How much frustration a ferromagnet on the J₁–J₂–J₃ triangular lattice survives, J = (−1, J₂, −0.25)

Spins 1/2 sit on the infinite J₁–J₂–J₃ triangular lattice. Its 2D cell has one site (A), and A(1,0) is A shifted by (1,0) cells. Each cell's nine bonds form three symmetry classes:
class 1, J₁ = −1: A–A(1,0), A–A(0,1), A–A(1,−1) (first neighbours, making a connected net)
class 2, J₂ > 0: A–A(1,1), A–A(2,−1), A–A(1,−2) (second neighbours, making separate nets)
class 3, J₃ = −0.25: A–A(2,0), A–A(0,2), A–A(2,−2) (third neighbours, making separate nets)
H = Σ J Sᵢ·Sⱼ counts each bond once, with ħ = 1. Bound J₂*, the largest J₂ at which the fully polarized state is a ground state.

Bounds are rounded outwards (lower ones down, upper ones up). Gaps and percentages come from the printed bounds.

Let p₁, p₂, p₃ average the singlet projector Π = 1/4 − S·S by class. A cell's energy exceeds the polarized state's by 3p₁ − 3J₂p₂ + 0.75 p₃. Three spins obey aΠ₁₂ + bΠ₂₃ ≥ Π₁₃/(1/a + 1/b) for a, b > 0, like conductances in series. The path A–A(1,0)–A(1,1) spans a class-2 bond. Sharing each ferromagnetic coupling among that path's symmetry copies gives 1/2 to each of its two class-1 bonds. So J₂* ≥ 1/(2 × 2) = 1/4.

To test magnons of long wavelength, tilt the spins by small angles proportional to u = 0 on A, growing by 0 and 1 per cell along the axes. A bond's Π is then proportional to (Δu)², and by class Σ(Δu)² is 2 × 1² = 2, 2 × 1² + 2² = 6 and 2 × 2² = 8. So J₂* ≤ (2 + 0.25 × 8)/6 = 2/3 < 0.667.

Each of these optimized states lies below the polarized one for J₂ over its entry, by interval arithmetic.
state | J₂* ≤
eleven unentangled spins, repeated by (5,−11) (1,0), with p₂ = 0.24 | 0.708
one 10-site cluster, repeated by (3,2) (2,−2), with p₂ = 0.32 | 0.685
one 10-site cluster joined by two 4-site gates, repeated by (3,2) (2,−2), with p₂ = 0.33 | 0.673
A search for compact bound states of two, three or four magnons found none that beats one magnon.

Spread the coefficients of 3p₁ − 3J₂p₂ + 0.75 p₃ over a cluster to make an operator W, perhaps with added terms whose weights cancel over equivalent places. If W ≥ 0, then summing its symmetry copies shows that no state lies below the polarized one, so J₂* ≥ J₂. Here are six of 50 clusters tried with tuned weights, each the best trade-off of bound and simplicity in its size range, except V, picked as a weaker contrast:
I, a 5-site simplex: A, A(0,1), A(2,0), A(1,1), A(1,−1)
II, a tetrahedron with four of its 31 neighbours: A, A(0,1), A(2,0), A(2,−1), A(1,1), A(1,−1), A(1,2), A(1,−2)
III, a 6-site simplex with five of its 30 neighbours: A, A(1,0), A(−1,0), A(0,1), A(0,−1), A(−1,1), A(1,−1), A(−2,1), A(−1,2), A(−2,0), A(0,2)
IV, a tetrahedron with nine of its 30 neighbours: A, A(1,0), A(0,−1), A(−1,1), A(−2,0), A(0,2), A(2,−2), A(1,1), A(−1,−1), A(2,−1), A(−2,1), A(1,−2), A(−1,2)
V, A with twelve of its 18 neighbours: A, A(1,0), A(−1,0), A(0,1), A(0,−1), A(1,−1), A(−1,1), A(1,1), A(−1,−1), A(2,−1), A(−2,1), A(1,−2), A(−1,2)
VI, a 5-site simplex with ten of its 30 neighbours: A, A(1,0), A(−1,0), A(0,1), A(0,−1), A(1,−1), A(−1,1), A(1,1), A(−1,−1), A(2,−2), A(−2,2), A(2,−1), A(−2,1), A(1,−2), A(−1,2)
The table has the best J₂ at which a search by Newton's method certified each, to 0.001, with the number of free weights in brackets.
cluster | sites | equal weights | tuned weights | added pair terms | added four-site terms | gap relative to 0.667 | seconds
I | 5 | 0.447 | 0.473 (3) | none free | 0.488 (4) | 27% | 0.2
II | 8 | 0.366 | 0.531 (5) | none free | 0.538 (15) | 19% | 0.8
III | 11 | 0.492 | 0.545 (21) | 0.547 (25) | not run | 18% | 4
IV | 13 | 0.504 | 0.569 (7) | 0.569 (10) | not run | 15% | 7
V | 13 | 0.419 | 0.550 (5) | none free | not run | 18% | 4
VI | 15 | 0.485 | 0.574 (19) | 0.576 (26) | not run | 14% | 39

At J₂ = 0.56, number the sites of IV from 1 to 13 and share out these weights evenly:
Π, class 1, total 3: 1.44 over 1–2, 1–3, 1–4; 1.13 over 2–8, 2–10, 3–9, 3–12, 4–11, 4–13; 0.43 over 5–9, 5–11, 6–8, 6–13, 7–10, 7–12
Π, class 2, total −1.68: −0.62 over 1–8, 1–9, 1–10, 1–11, 1–12, 1–13; −0.41 over 2–3, 2–4, 3–4; −0.38 over 2–6, 2–7, 3–5, 3–7, 4–5, 4–6; −0.11 over 8–10, 9–12, 11–13; −0.16 over 8–13, 9–11, 10–12
Π, class 3, total 0.75: 0.28 over 1–5, 1–6, 1–7; 0.47 over 2–12, 2–13, 3–10, 3–11, 4–8, 4–9
Interval Cholesky factorization proves W ≥ 0.0056 outside the polarized multiplet, where it vanishes, so J₂* ≥ 0.56. The table's 0.569 comes from a separate certificate at that J₂, with the weights tuned to seven decimals.

The best lower bound is the table's entry for VI with added pair terms, whose certificate isn't printed. So 0.576 ≤ J₂* ≤ 0.667. Cluster VI closes 78% of the distance from 0.25 to 0.667. No state tried beats the single magnon's 0.667, but the bounds leave room for one.